Which orbitals give the best lower bound from a few operators: the π electrons of the radical ClC1=N[CH]1

The radical C₂HClN (SMILES ClC1=N[CH]1, with its heavy atoms numbered from the left). Bond lengths in Å: C2–N 1.36; N–C4 1.49; C2–C4 1.32. We keep 5 electrons in 4 delocalized ROHF/cc-pVDZ orbitals of the doublet, named by their main parts, and freeze the other 32. Filled in the mean field: 1 = p(Cl) + p(C2) + p(N) + p(C4), 2 = p(Cl) − p(C2) − p(N) − p(C4). Half filled: 3 = p(N) − p(C4). Empty: 4 = p(C2) − p(C4).

Let a_p and b_p remove an up and a down electron from orbital p, and E_pq = a_p†a_q + b_p†b_q. Then H = Σ h_pq E_pq + ½ Σ (pq|rs) (E_pq E_rs − δ_qr E_ps) is defined by these rounded integrals, with h_pq = h_qp and (pq|rs) = (qp|rs) = (rs|pq). Any others are set to zero. That can drop small repulsion integrals. With that and the rounding, this H is only a model of the active space. Energies are in millihartree.
h11 = −1798, h22 = −1657, h33 = −1448, h44 = −1400, h12 = 50, h13 = −33, h14 = −103, h23 = 64, h24 = 42, h34 = 40
(11|11) = 366, (11|22) = 348, (11|33) = 303, (11|44) = 372, (22|22) = 352, (22|33) = 295, (22|44) = 333, (33|33) = 541, (33|44) = 352, (44|44) = 489
(12|12) = 128, (13|13) = 41, (14|14) = 72, (23|23) = 50, (24|24) = 58, (34|34) = 38
(11|12) = 8, (11|13) = −12, (11|14) = 37, (11|23) = 8, (11|24) = −30, (11|34) = −16, (22|12) = 28, (22|13) = −4, (22|14) = 2, (22|23) = 8, (22|24) = −20, (22|34) = −4, (33|12) = −108, (33|13) = 62, (33|14) = 2, (33|23) = −82, (33|24) = 39, (33|34) = −28, (44|12) = −89, (44|13) = −40, (44|14) = 52, (44|23) = 28, (44|24) = 9, (44|34) = 9
(12|13) = 5, (12|14) = −13, (12|23) = 10, (12|24) = −49, (12|34) = −13, (13|14) = −4, (13|23) = −44, (13|24) = −5, (13|34) = −22, (14|23) = −7, (14|24) = −44, (14|34) = −35, (23|24) = 5, (23|34) = 28, (24|34) = 34

E₀ is the lowest energy of this finite-basis H for 5 electrons with total spin 1/2. ⟨H⟩ is linear in the moments γ_pq = ⟨E_pq⟩ and Γ(pq|rs) = ⟨E_pq E_rs⟩ − δ_qr γ_ps, the spin-free one- and two-electron reduced density matrices (RDMs). As H is real, we can take the state to be real, with γ_pq = γ_qp and Γ(pq|rs) = Γ(rs|pq) = Γ(qp|sr). Minimizing ⟨H⟩ over all values of the moments that meet a chosen set of necessary conditions is a semidefinite program, and gives a lower bound (the variational 2-RDM method, or bootstrap).

Our operators are the excitations E_pq, the triplet excitations M_pq = √6 b_p†a_q, the singlet pairs S_pq = b_q a_p + b_p a_q, the triplet pairs T_pq = √6 a_q a_p, the hole pairs S† and T†, and c_p = √2 a_p and c†. The square roots only clear fractions. Averaging a state over all directions of its spin leaves γ and Γ unchanged, so we always do so, for trial states too. Then γ and Γ determine the averages of our operators' products. Normal ordering gives
⟨E_pq†E_rs⟩ = δ_pr γ_qs + Γ(qp|rs)
⟨M_pq†M_rs⟩ = 3δ_pr γ_qs − Γ(qp|rs) − 2Γ(qs|rp)
⟨S_pq†S_rs⟩ = Γ(pr|qs) + Γ(ps|qr)

The N-representability conditions that we impose are:
- Sum rules, two for the number of electrons and one for the total spin: Σ γ_pp = 5, Σ_r Γ(pq|rr) = 4γ_pq and Σ Γ(pq|qp) = −4.
- Box bounds: 0 ≤ γ_pp ≤ 2, 0 ≤ Γ(pp|qq) ≤ 4, and any other γ is within ±1 and Γ within ±2.
- ⟨A†A⟩ ≥ 0 for each single operator A above.
- The square O†O has ⟨O†O⟩ ≥ 0 for every real combination O of the operators in a chosen basis, so that their moment matrix ⟨A†B⟩ is positive semidefinite. It has a block for each type of operator, and the constant 1 counts as type E. Complete blocks give the P (S, T), Q (S†, T†) and G (E, M) conditions.

This H is small enough to diagonalize, so we do that first. To make a trial state, we take the main kets of the exact lowest state, and optimize and round their amplitudes. This trial state, which we don't normalize, gives an upper bound. In its kets, pq creates the singlet pair a_p†b_q† + a_q†b_p†, pp creates a_p†b_p†, and a lone p creates a_p†.
ψ = 200|11 22 3⟩ + 20|11 34 2⟩ + 19|11 22 4⟩ − 16|11 44 3⟩ − 16|22 44 3⟩ − 15|22 34 1⟩ + 13|11 44 2⟩ − 13|12 44 3⟩ − 12|22 44 1⟩ + 8|11 24 3⟩ − 6|14 22 3⟩
Its energy is U ≈ −5425.910, and its correlation energy, counted from its first ket, is 27. The orbitals hold 1.97, 1.96, 0.98 and 0.09 electrons. By the gap we mean U minus the lower bound, and by a gain or loss a rise or fall of the lower bound. We also solve with complete blocks beforehand, and use that bound and E₀ to judge our progress and decide when to stop.

We start with these operators in the basis:
Complete blocks: S†, T†
The bound is then −5507.3.

A complete block is the same condition in any orbitals, but a few operators are not, and nor are the box bounds. We add up to 10 operators in these orbitals, and then start again in localized orbitals and atom-centred orbitals that span the same space. To set that budget, we made a first run in each set of orbitals, not shown here. Each could go past 10 operators while its gap was still large, but had to stop once it had 22 or more. They added 10, 11 and 10 respectively. We took the smallest number, but at least 10. At each step we look for single operators or small groups that would rule out the current minimizer, and shortlist them, mainly by cheap estimates that use ψ. We try each candidate by solving again, and keep the one that raises the bound most per operator. Those that we show or work through are picked afterwards: the winner, and a sample that favours large gains and violations. Choices are made before rounding, and ties or very near ties are broken arbitrarily. Gains, losses and computed bounds follow from the rounded gaps, so a very small gain or loss shows as zero. Moments, matrix entries, weights and other diagnostics are each rounded from unrounded values, so they can disagree in the last digits, or show as zero when small. Numbers are computed in floating point unless they are called proved. Proved bounds are rounded outwards, and the windows between them come from the printed numbers, as do percentages. By the minimizer we mean the optimal moments, taken near their analytic centre if they aren't unique.

In tables, O combines the new operators, and perhaps some already in the basis, so that its square has a negative average at the minimizer.

Steps 1 to 3, showing only what we keep:
step | gap | add | O | ⟨O†O⟩ | in ψ | gain
1 | 81.4 | S33, S34 | S34 − 0.9 S33 | −2.0 | 0.06 | 21.6
2 | 59.8 | S44 | S33 + S44 | −1.9 | 0.11 | 13.4
3 | 46.4 | S14 | S34 − 0.9 S14 | −0.31 | 0.067 | 10.0

The dual solution is a certificate: it writes ⟨H⟩ as the bound plus nonnegative terms, such as weighted squares. A term's slack is its value in ψ, so the slacks add up to the gap and show where the bound, or ψ, falls short. In a tight certificate, an operator's square can therefore have a large weight only if the operator nearly annihilates ψ. A certificate's split into squares isn't unique, so squares that we quote in different places can come from different splits. If a square averages to −v at the minimizer, forcing it up to zero should raise the bound by about kv²/2, where k is its stiffness. A new operator often gains more than that, since it allows other squares too. One extra solve gives the stiffness of every square: 1/k = gᵀ(∇²Φ)⁻¹g, where g is the gradient of that average with respect to the independent moments, and Φ = −μ Σ log det is the interior-point solver's barrier, summed over the blocks and scalar inequalities, at the central path's point with μ = gap/200.

Step 4. The gap is 36.4. We try 22 candidates, and show 11.
Terms with most slack, taking at most one from each block: the square of S13† + 0.97 S12† − 0.94 S23† − 0.66 S11† + … with weight 40 has 14; the square of T13† − 0.8 T23† − 0.35 T14† + 0.35 T24† + … with weight 50 has 8.
(a) The minimizer has Γ(24|43) = −0.23 (0.01 in ψ; coefficient 68 in ⟨H⟩, counting every term with this moment), Γ(22|44) = 0.15, Γ(23|44) = −0.07, Γ(24|42) = −0.06, Γ(33|44) = 0.20 and Γ(34|43) = −0.12. For O = S24 + S34,
⟨O†O⟩ = [Γ(22|44) + Γ(24|42)] + [Γ(33|44) + Γ(34|43)] + 2[Γ(23|44) + Γ(24|43)] = 0.09 + 0.08 − 0.60 = −0.43, against 0.060 in ψ.
Adding S24 would give the enlarged matrix the lowest eigenvalue −0.27, whose eigenvector's square has stiffness 280, which suggests a gain of 10. It gains 14.1.
(b) The minimizer has γ44 = 0.13. For O = E34 + 0.9 E24,
⟨O†O⟩ = [γ44 + Γ(34|43)] + 0.81[γ44 + Γ(24|42)] + 1.8Γ(24|43) = 0.01 + 0.06 − 0.41 = −0.34, against 0.11 in ψ.
Adding E24 and E34 would give eigenvalue −0.19 and stiffness 440, so we expect 7.9. They gain 7.1.
(c) The minimizer has γ12 = 0.057 (0.034 in ψ; coefficient 100 in ⟨H⟩), γ22 = 1.914 (1.96 in ψ), Γ(12|21) = −1.83 (−1.92 in ψ; coefficient 128 in ⟨H⟩), γ11 = 1.951, Γ(11|11) = 1.939, Γ(11|12) = 0.023 and Γ(11|22) = 3.762. For O = M11 − 0.9 M12,
⟨O†O⟩ = [3γ11 − 3Γ(11|11)] + 0.81[3γ22 − 2Γ(11|22) − Γ(12|21)] − 1.8[3γ12 − 3Γ(11|12)] = 0.036 + 0.039 − 0.184 = −0.109, against 0.062 in ψ.
Adding M11 and M12 would give eigenvalue −0.061 and stiffness 500, so we expect 0.9. They gain 1.2.
Gains from other candidates: E14, E41 and E43 → 1.5; E24, E34 and E41 → 9.6; E24, E34 and E42 → 10.2; M23, M24 and M44 → 4.8; M23 and M44 → 4.2; M24 and M34 → 6.0; S12 → 3.2; S23 → 3.8.
We keep S24. Since S24 takes an electron from the nearly empty p(C2) − p(C4), it nearly annihilates ψ, and its square averages to only 0.048 there. The new certificate has S24 in the square of S14 − 0.92 S24 − 0.81 S34 + 0.22 S44 + …, with weight 41, and its cross terms with S24 supply 61 of the coefficient 68 of Γ(24|43) in ⟨H⟩.

Step 5. The gap is 22.28. We try 22 candidates, and show 9.
Slack in each block or other part of the certificate, leaving out any that rounds to zero: single operators 3.2, S 0.5, S† 11.5, T† 7.1.
The off-diagonal moments that lower the minimizer's energy most, relative to ψ, are Γ(14|24) = 0.23 (0.12 in ψ; coefficient −88 in ⟨H⟩), Γ(12|33) = 0.07 (0.03 in ψ; coefficient −216 in ⟨H⟩), Γ(14|14) = −0.27 (−0.15 in ψ; coefficient 72 in ⟨H⟩) and Γ(24|24) = −0.28 (−0.15 in ψ; coefficient 58 in ⟨H⟩).
add | lowest eigenvector of the enlarged matrix | eigenvalue −v | eigenvector's square in ψ | k | kv²/2 | gain
E14, E41, E42 | E14 + 0.1 E41 − 0.1 E42 | −0.020 | 0.015 | 6600 | 1.3 | 1.36
E24, E41, E42, E43 | E24 + 0.2 E43 + 0.1 E42 − 0.1 E41 | −0.040 | 0.021 | 2800 | 2.2 | 2.25
E32, E33, E34 | E34 + 0.2 E32 − 0.09 E33 | −0.045 | 0.039 | 1400 | 1.4 | 1.79
E32, E34 | E34 + 0.2 E32 | −0.037 | 0.049 | 1200 | 0.82 | 1.15
M14, M41, M42, M43 | M14 − 0.1 M41 + 0.1 M43 + 0.1 M42 | −0.12 | 0.067 | 580 | 4.2 | 5.39
S12, S13, S22, S23 | 0.9 S44 + 0.2 S23 − 0.2 S13 + 0.2 S14 + … | −0.25 | 0.051 | 250 | 7.8 | 13.34
S12, S22 | 0.9 S44 + 0.3 S24 + 0.2 S14 − 0.2 S12 + … | −0.13 | 0.073 | 230 | 1.9 | 2.50
S13 | 0.8 S44 + 0.5 S14 − 0.3 S13 + 0.2 S24 + … | −0.070 | 0.084 | 250 | 0.61 | 0.72
S23 | 0.8 S44 + 0.4 S34 + 0.3 S14 + 0.3 S23 + … | −0.056 | 0.10 | 250 | 0.39 | 0.64
We keep S12, S13, S22 and S23.

Step 6. The gap is 8.94. We try 1 candidate.
The minimizer has Γ(14|14) = −0.29 (−0.15 in ψ; coefficient 72 in ⟨H⟩) and Γ(14|24) = 0.17 (0.12 in ψ; coefficient −88 in ⟨H⟩). For A = S44, B = S12, C = S11 and D = S22,
⟨A†A⟩ = 2Γ(44|44) = 0.118
⟨A†B⟩ = 2Γ(14|24) = 0.343, ⟨B†B⟩ = Γ(11|22) + Γ(12|21) = 1.95
⟨A†C⟩ = 2Γ(14|14) = −0.58, ⟨B†C⟩ = 2Γ(11|12) = 0.02, ⟨C†C⟩ = 2Γ(11|11) = 3.91
⟨A†D⟩ = 2Γ(24|24) = −0.33, ⟨B†D⟩ = 2Γ(12|22) = 0.05, ⟨C†D⟩ = 2Γ(12|12) = 0.05, ⟨D†D⟩ = 2Γ(22|22) = 3.89
So O = A − 0.2B + 0.1C + 0.1D has ⟨O†O⟩ = −0.047, against 0.043 in ψ.
Adding S11 would give eigenvalue −0.082 and stiffness 1700, so we expect 5.7. It gains 5.00.
We keep S11. The new certificate has S11 in the square of S44 + 0.2 S14 − 0.16 S12 + 0.1 S11 + …, with weight 80, and its cross terms with S11 supply 32 of the coefficient 72 of Γ(14|14) in ⟨H⟩.

With 10 operators added, the bound is −5429.85 and the gap is 3.94.

The sum-of-squares certificate for the conditions that we chose, rounded to rational numbers and verified in exact arithmetic, proves E₀ ≥ −5429.86. These are some of its main squares:
weight | operator | slack
263 | S12† + 0.25 S22† + 0.21 S11† − 0.13 S24† + … | 0.07
108 | S34 − 0.29 S14 + 0.28 S24 + 0.14 S23 + … | 0.79
81 | S44 + 0.18 S14 − 0.16 S12 − 0.14 S13 + … | 0.45
The operator S22† + 1.1 S12† puts an electron into the combination of orbitals φ2 + 1.1φ1 (where φ_p is orbital p), which already holds 2.00 electrons. So its square averages to only 0.00027 in ψ, against 0.024 for S22† alone.
To see why S34 and S23 go together, note that S34|11 34 2⟩ = −2 S23|11 22 3⟩ and S34|11 24 3⟩ = S23|11 22 3⟩. In ψ, |11 34 2⟩, |11 24 3⟩ and |11 22 3⟩ have amplitudes 20, 8 and 200, so they cancel in S34 + 0.16 S23. Its square averages to 0.029 in ψ, against 0.058 for S34 alone.
Since S44 takes an electron from the nearly empty p(C2) − p(C4), it nearly annihilates ψ, and its square averages to only 0.11 there.

With the trial state, we have proved −5429.86 ≤ E₀ ≤ −5425.90, a window of 3.96, or 15% of ψ's correlation energy. Our earlier diagonalization gave E₀ ≈ −5426.04, so the lower bound is off by 3.82 and the upper by 0.14.

Now take localized orbitals. In terms of the first set of orbitals χ, they are:
1 = π(C2–N–C4) ≈ 0.76χ1 − 0.65χ2
2 = p(Cl) ≈ 0.65χ1 + 0.76χ2
3 = π*(N–C4) ≈ χ3
4 = π*(C2–C4) ≈ χ4
The integrals are rounded afresh, so E₀ may change a little:
h11 = −1788, h22 = −1667, h33 = −1448, h44 = −1400, h12 = −62, h13 = −66, h14 = −105, h23 = 27, h24 = −35, h34 = 40
(11|11) = 447, (11|22) = 225, (11|33) = 406, (11|44) = 443, (22|22) = 516, (22|33) = 192, (22|44) = 262, (33|33) = 541, (33|44) = 352, (44|44) = 489
(12|12) = 5, (13|13) = 88, (14|14) = 109, (23|23) = 3, (24|24) = 21, (34|34) = 38
(11|12) = −3, (11|13) = −8, (11|14) = 12, (11|23) = −10, (11|24) = 40, (11|34) = 2, (22|12) = 15, (22|13) = −14, (22|14) = 50, (22|23) = 12, (22|24) = −52, (22|34) = −22, (33|12) = −13, (33|13) = 101, (33|14) = −23, (33|23) = −22, (33|24) = 31, (33|34) = −28, (44|12) = 5, (44|13) = −49, (44|14) = 34, (44|23) = −5, (44|24) = 41, (44|34) = 9
(12|13) = −4, (12|14) = 20, (12|34) = −7, (13|14) = 5, (13|23) = −11, (13|24) = −5, (13|34) = −35, (14|23) = −6, (14|34) = −49, (23|24) = −5, (23|34) = 7, (24|34) = 3

As before, we first diagonalize H, solve with complete blocks, and make a trial state:
ψ = 100|11 22 3⟩ − 14|22 44 3⟩ − 12|22 34 1⟩ + 9|11 22 4⟩ − 9|22 44 1⟩ − 5|14 22 3⟩ + 2|11 34 2⟩ + |11 44 2⟩ − |11 44 3⟩ − |12 44 3⟩
Its energy is U ≈ −5426.580, and its correlation energy, counted from its first ket, is 27. The orbitals hold 1.93, 2.00, 0.98 and 0.08 electrons, each rounded separately.

With the same starting basis, the bound is −5507.7.

Steps 1 to 6, showing only what we keep:
step | gap | add | O | ⟨O†O⟩ | in ψ | gain
1 | 81.1 | S14, S34 | S34 − 0.8 S14 | −0.60 | 0.020 | 28.3
2 | 52.8 | S33 | S33 − S34 | −2.4 | 0.05 | 19.1
3 | 33.7 | S44 | S33 + S44 | −1.5 | 0.11 | 13.0
4 | 20.72 | S11, S13 | S44 − 0.4 S13 + 0.2 S11 | −0.30 | 0.062 | 14.31
5 | 6.41 | S24 | S44 + 0.9 S24 + 0.2 S11 | −0.21 | 0.11 | 1.70
6 | 4.71 | S23 | S34 − 0.2 S13 + 0.1 S23 | −0.0062 | 0.014 | 0.42

Step 7. The gap is 4.29. We try 20 candidates, and show 8.
Terms with most slack: the square of S13† − 0.56 S11† + 0.4 S14† − 0.31 S33† + … with weight 56 has 1.4; the square of S34 − 0.42 S14 − 0.15 S13 − 0.09 S33 + … with weight 106 has 0.6.
(a) The minimizer has Γ(23|32) = −0.9906 (−0.984 in ψ; coefficient 3 in ⟨H⟩), γ33 = 0.9906, Γ(23|34) = −0.042 and Γ(34|43) = −0.03. For O = E23 + 0.04 E43,
⟨O†O⟩ = [γ33 + Γ(23|32)] + 0.0016[γ33 + Γ(34|43)] + 0.08Γ(23|34) = 0.00000 + 0.00154 − 0.00336 = −0.00182, against 0.00045 in ψ.
Adding E23 and E43 would give eigenvalue −0.0018 and stiffness 31000, so we expect 0.05. They gain 0.06.
(b) The minimizer has Γ(11|11) = 1.926 (1.906 in ψ) and Γ(11|12) = 0.0076 (0.0046 in ψ; coefficient −6 in ⟨H⟩). For A = M21 and B = M11,
⟨A†A⟩ = 3γ11 − 2Γ(11|22) − Γ(12|21) = 0.010
⟨A†B⟩ = −3Γ(11|12) = −0.023, ⟨B†B⟩ = 3γ11 − 3Γ(11|11) = 0.021
So O = A + 0.8B has ⟨O†O⟩ = −0.013, against 0.035 in ψ.
Adding M11 and M21 would give eigenvalue −0.0079 and stiffness 2300, so we expect 0.07. They gain 0.09.
(c) The minimizer has Γ(14|14) = −0.34 (−0.26 in ψ; coefficient 109 in ⟨H⟩). For A = S44, B = S11, C = S13 and D = S22,
⟨A†A⟩ = 2Γ(44|44) = 0.14937
⟨A†B⟩ = 2Γ(14|14) = −0.6775, ⟨B†B⟩ = 2Γ(11|11) = 3.851
⟨A†C⟩ = 2Γ(14|34) = 0.1621, ⟨B†C⟩ = 2Γ(11|13) = 0.021, ⟨C†C⟩ = Γ(11|33) + Γ(13|31) = 0.959
⟨A†D⟩ = 2Γ(24|24) = −0.110, ⟨B†D⟩ = 2Γ(12|12) = 0.020, ⟨C†D⟩ = 2Γ(12|32) = −0.002, ⟨D†D⟩ = 2Γ(22|22) = 3.99
So O = A + 0.18B − 0.17C + 0.03D has ⟨O†O⟩ = −0.0012, against 0.0092 in ψ.
Adding S22 would give eigenvalue −0.0028 and stiffness 34000, so we expect 0.13. It gains 0.17.
Gains from other candidates: E23 and E41 → 0.00; E23 and E44 → 0.00; M43 and M44 → 0.01; S12 → 0.17; S12 and S22 → 0.34.
We keep S22, which takes a singlet pair from p(Cl).

Step 8. The gap is 4.12. We try 1 candidate.
Slack by part: single operators 0.01, S 1.25, S† 2.12, T† 0.74.
Gains from some candidates: S12 → 0.17.
We keep S12, which takes a singlet pair from π(C2–N–C4) and p(Cl).

With 10 operators added, the bound is −5430.53 and the gap is 3.95.

The sum-of-squares certificate for the conditions that we chose, rounded to rational numbers and verified in exact arithmetic, proves E₀ ≥ −5430.53. These are some of its main squares:
weight | operator | slack
161 | S13† + 0.32 S33† − 0.11 S34† − 0.05 S44† + … | 0.58
109 | S34 − 0.4 S14 − 0.16 S13 − 0.1 S33 + … | 0.69
81 | S44 − 0.19 S13 + 0.17 S11 + 0.16 S14 + … | 0.50
Note that S13†|22 34 1⟩ = −S34†|11 22 3⟩ and S13†|14 22 3⟩ = −S34†|11 22 3⟩. In ψ, |22 34 1⟩, |14 22 3⟩ and |11 22 3⟩ have amplitudes −12, −5 and 100, so they cancel in S13† − 0.17 S34†. Its square averages to 0.021 in ψ, against 0.054 for S13† alone.

With the trial state, we have proved −5430.53 ≤ E₀ ≤ −5426.57, a window of 3.96, or 15% of ψ's correlation energy. Our earlier diagonalization gave E₀ ≈ −5426.79, so the lower bound is off by 3.74 and the upper by 0.22.

Now take atom-centred orbitals. In terms of the first set of orbitals χ, they are:
1 = p(Cl) ≈ 0.64χ1 + 0.74χ2 − 0.20χ4
2 = p(C2) ≈ 0.59χ1 − 0.30χ2 − 0.20χ3 + 0.73χ4
3 = p(N) ≈ 0.30χ1 − 0.35χ2 + 0.88χ3 − 0.14χ4
4 = p(C4) ≈ 0.40χ1 − 0.49χ2 − 0.43χ3 − 0.64χ4
The integrals are rounded afresh, so E₀ may change a little:
h11 = −1641, h22 = −1682, h33 = −1567, h44 = −1414, h12 = −94, h13 = 17, h14 = 14, h23 = −125, h24 = −135, h34 = −95
(11|11) = 539, (11|22) = 288, (11|33) = 180, (11|44) = 177, (22|22) = 646, (22|33) = 338, (22|44) = 339, (33|33) = 697, (33|44) = 310, (44|44) = 605
(12|12) = 4, (23|23) = 4, (24|24) = 6, (34|34) = 3
(11|12) = 2, (11|14) = 2, (11|23) = −4, (11|24) = −4, (22|12) = −6, (22|13) = −4, (22|24) = −10, (22|34) = 6, (33|12) = −5, (33|13) = 2, (33|23) = 5, (33|34) = 7, (44|12) = −6, (44|13) = −2, (44|14) = 5, (44|23) = 3, (44|24) = −6, (44|34) = 6

As before, we first diagonalize H, solve with complete blocks, and make a trial state:
ψ = 50|11 24 3⟩ + 42|11 44 3⟩ − 40|11 33 4⟩ + 36|11 22 3⟩ − 26|11 33 2⟩ − 20|11 23 4⟩ − 17|14 22 3⟩ − 14|11 22 4⟩ + 12|12 44 3⟩ − 11|12 33 4⟩ + 8|11 44 2⟩ + 6|22 33 1⟩ − 5|22 34 1⟩ − 2|22 33 4⟩ − 2|22 44 1⟩ + 2|22 44 3⟩
Its energy is U ≈ −5428.236, and its correlation energy, counted from the determinant of its most occupied natural orbitals, is 29. The orbitals hold 1.93, 0.91, 1.16 and 1.01 electrons, each rounded separately.

With the same starting basis, the bound is −5506.5.

Steps 1 to 4, showing only what we keep:
step | gap | add | O | ⟨O†O⟩ | in ψ | gain
1 | 78.3 | S24, S44 | S44 − 0.7 S24 | −1.2 | 0.05 | 24.3
2 | 54.0 | S22, S34 | S22 − 0.5 S24 − 0.4 S34 | −0.80 | 0.12 | 27.6
3 | 26.37 | S12 | S22 − 0.7 S44 − 0.5 S12 | −0.30 | 0.10 | 9.90
4 | 16.47 | S23 | S44 − 0.7 S24 + 0.6 S23 − 0.6 S34 | −0.41 | 0.089 | 3.07

Step 5. The gap is 13.40. We try 10 candidates, and show 6.
Slack by part: S 2.1, S† 4.7, T† 6.6.
(a) The minimizer has Γ(23|33) = 0.402 (0.33 in ψ; coefficient 10 in ⟨H⟩), Γ(33|33) = 0.285 (0.35 in ψ), Γ(22|33) = 0.91 and Γ(23|32) = 0.04. For O = S33 − 0.8 S23,
⟨O†O⟩ = 2Γ(33|33) + 0.64[Γ(22|33) + Γ(23|32)] − 3.2Γ(23|33) = 0.570 + 0.608 − 1.286 = −0.108, against 0.14 in ψ.
Adding S33 would give eigenvalue −0.15 and stiffness 100, so we expect 1.1. It gains 1.90.
(b) The minimizer has Γ(12|44) = 0.437 (0.34 in ψ; coefficient −12 in ⟨H⟩), γ22 = 0.918, γ44 = 1.05, Γ(12|21) = −0.774, Γ(12|23) = 0.270, Γ(23|44) = 0.50 and Γ(44|44) = 0.30. For O = E12 − 0.3 E44 − 0.1 E32,
⟨O†O⟩ = [γ22 + Γ(12|21)] + 0.09[γ44 + Γ(44|44)] + 0.01[γ22 + Γ(23|32)] − 0.6Γ(12|44) − 0.2Γ(12|23) + 0.06Γ(23|44) = 0.1440 + 0.1215 + 0.0096 − 0.2622 − 0.0540 + 0.0300 = −0.0111, against 0.014 in ψ.
Adding E12, E32 and E44 would give eigenvalue −0.012 and stiffness 7400, so we expect 0.53. They gain 0.47.
(c) The minimizer has Γ(14|44) = −0.172 (−0.11 in ψ; coefficient 10 in ⟨H⟩), Γ(24|42) = 0.27 (0.38 in ψ; coefficient 6 in ⟨H⟩), Γ(11|44) = 1.95, Γ(14|41) = −0.96, Γ(14|42) = −0.33, Γ(22|44) = 0.82, Γ(24|44) = 0.384 and Γ(44|44) = 0.298. For O = S44 − 0.7 S24 + 0.4 S14,
⟨O†O⟩ = 2Γ(44|44) + 0.49[Γ(22|44) + Γ(24|42)] + 0.16[Γ(11|44) + Γ(14|41)] − 2.8Γ(24|44) + 1.6Γ(14|44) − 0.56[Γ(12|44) + Γ(14|42)] = 0.596 + 0.534 + 0.158 − 1.075 − 0.275 − 0.060 = −0.122, against 0.043 in ψ.
Adding S14 would give eigenvalue −0.11 and stiffness 510, so we expect 3.1. It gains 5.89.
Gains from other candidates: M14 and M24 → 0.31; S11 → 0.27; S13 → 0.89.
We keep S14, which takes a singlet pair from p(Cl) and p(C4).

Step 6. The gap is 7.51. We try 6 candidates.
(a) The minimizer has Γ(23|33) = 0.405 (0.33 in ψ; coefficient 10 in ⟨H⟩), Γ(33|33) = 0.281 (0.35 in ψ), Γ(22|33) = 0.92, Γ(22|34) = −0.05, Γ(22|44) = 0.77, Γ(23|32) = 0.06, Γ(23|42) = 0.36, Γ(23|43) = −0.02 and Γ(24|42) = 0.25. For O = S33 − 0.8 S23 + 0.3 S24,
⟨O†O⟩ = 2Γ(33|33) + 0.64[Γ(22|33) + Γ(23|32)] + 0.09[Γ(22|44) + Γ(24|42)] − 3.2Γ(23|33) + 1.2Γ(23|43) − 0.48[Γ(22|34) + Γ(23|42)] = 0.562 + 0.627 + 0.092 − 1.296 − 0.024 − 0.149 = −0.188, against 0.12 in ψ.
Adding S33 would give eigenvalue −0.15 and stiffness 82, so we expect 0.92. It gains 1.31.
(b) The minimizer has Γ(24|42) = 0.25 (0.38 in ψ; coefficient 6 in ⟨H⟩) and Γ(24|24) = 0.176 (0.210 in ψ; coefficient 6 in ⟨H⟩). For A = S24, B = S22, C = S44 and D = S13,
⟨A†A⟩ = Γ(22|44) + Γ(24|42) = 1.019
⟨A†B⟩ = 2Γ(22|24) = 0.599, ⟨B†B⟩ = 2Γ(22|22) = 0.488
⟨A†C⟩ = 2Γ(24|44) = 0.738, ⟨B†C⟩ = 2Γ(24|24) = 0.352, ⟨C†C⟩ = 2Γ(44|44) = 0.628
⟨A†D⟩ = Γ(12|34) + Γ(14|32) = −0.097, ⟨B†D⟩ = 2Γ(12|32) = 0.209, ⟨C†D⟩ = 2Γ(14|34) = 0.011, ⟨D†D⟩ = Γ(11|33) + Γ(13|31) = 1.11
So O = A − 0.8B − 0.7C + 0.2D has ⟨O†O⟩ = −0.023, against 0.052 in ψ.
Adding S13 would give eigenvalue −0.020 and stiffness 980, so we expect 0.20. It gains 0.50.
Gains from other candidates: E32, E33 and E34 → 0.03; M14, M22 and M23 → 0.01; M23, M33 and M43 → 0.08; S11 → 0.48.
We keep S33, which takes a singlet pair from p(N).

Step 7. The gap is 6.20. We try 2 candidates.
Slack by part: S 2.0, S† 2.4, T† 1.8.
The minimizer has Γ(23|33) = 0.355 (0.331 in ψ; coefficient 10 in ⟨H⟩) and Γ(33|34) = 0.165 (0.192 in ψ; coefficient 14 in ⟨H⟩). For A = S23, B = S33, C = S34 and D = S13,
⟨A†A⟩ = Γ(22|33) + Γ(23|32) = 0.864
⟨A†B⟩ = 2Γ(23|33) = 0.710, ⟨B†B⟩ = 2Γ(33|33) = 0.668
⟨A†C⟩ = Γ(23|34) + Γ(24|33) = 0.439, ⟨B†C⟩ = 2Γ(33|34) = 0.331, ⟨C†C⟩ = Γ(33|44) + Γ(34|43) = 0.29
⟨A†D⟩ = Γ(12|33) + Γ(13|32) = 0.12, ⟨B†D⟩ = 2Γ(13|33) = −0.20, ⟨C†D⟩ = Γ(13|34) + Γ(14|33) = −0.15, ⟨D†D⟩ = Γ(11|33) + Γ(13|31) = 1.10
So O = A − 0.8B − 0.7C − 0.3D has ⟨O†O⟩ = −0.078, against 0.054 in ψ.
Adding S13 would give eigenvalue −0.047 and stiffness 920, so we expect 1.0. It gains 1.63.
Gains from other candidates: S11 → 0.49.
We keep S13, which takes a singlet pair from p(Cl) and p(N).

Step 8. The gap is 4.57. We try 1 candidate.
Gains from some candidates: S11 → 0.60.
We keep S11, which takes a singlet pair from p(Cl).

With 10 operators added, the bound is −5432.21 and the gap is 3.97.

The sum-of-squares certificate for the conditions that we chose, rounded to rational numbers and verified in exact arithmetic, proves E₀ ≥ −5432.21. These are some of its main squares:
weight | operator | slack
49 | S22 − 0.7 S24 − 0.56 S23 − 0.36 S12 + … | 0.47
44 | S44 − 0.68 S24 + 0.6 S23 − 0.5 S34 + … | 0.73
19 | S33 − 0.96 S34 − 0.49 S23 + 0.43 S24 + … | 0.01
Note that S22|11 22 3⟩ = S24|11 24 3⟩. These kets have amplitudes 36 and 50 in ψ, so they cancel in S22 − 0.72 S24. Its square averages to 0.15 in ψ, against 0.55 for S22 alone.

With the trial state, we have proved −5432.21 ≤ E₀ ≤ −5428.23, a window of 3.98, or 14% of ψ's correlation energy. Our earlier diagonalization gave E₀ ≈ −5428.35, so the lower bound is off by 3.86 and the upper by 0.12.

Each set of orbitals has its own trial state, and complete blocks would leave them gaps of 1.596, 1.625 and 1.553. So to compare them, we give how far each gap is above that:
operators added, at most | delocalized orbitals | localized orbitals | atom-centred orbitals
0 | 79.8 | 79.5 | 76.7
2 | 58.2 | 51.2 | 52.4
4 | 34.8 | 19.09 | 24.82
6 | 20.68 | 4.78 | 11.85
8 | 20.68 | 2.66 | 4.65
10 | 2.34 | 2.32 | 2.42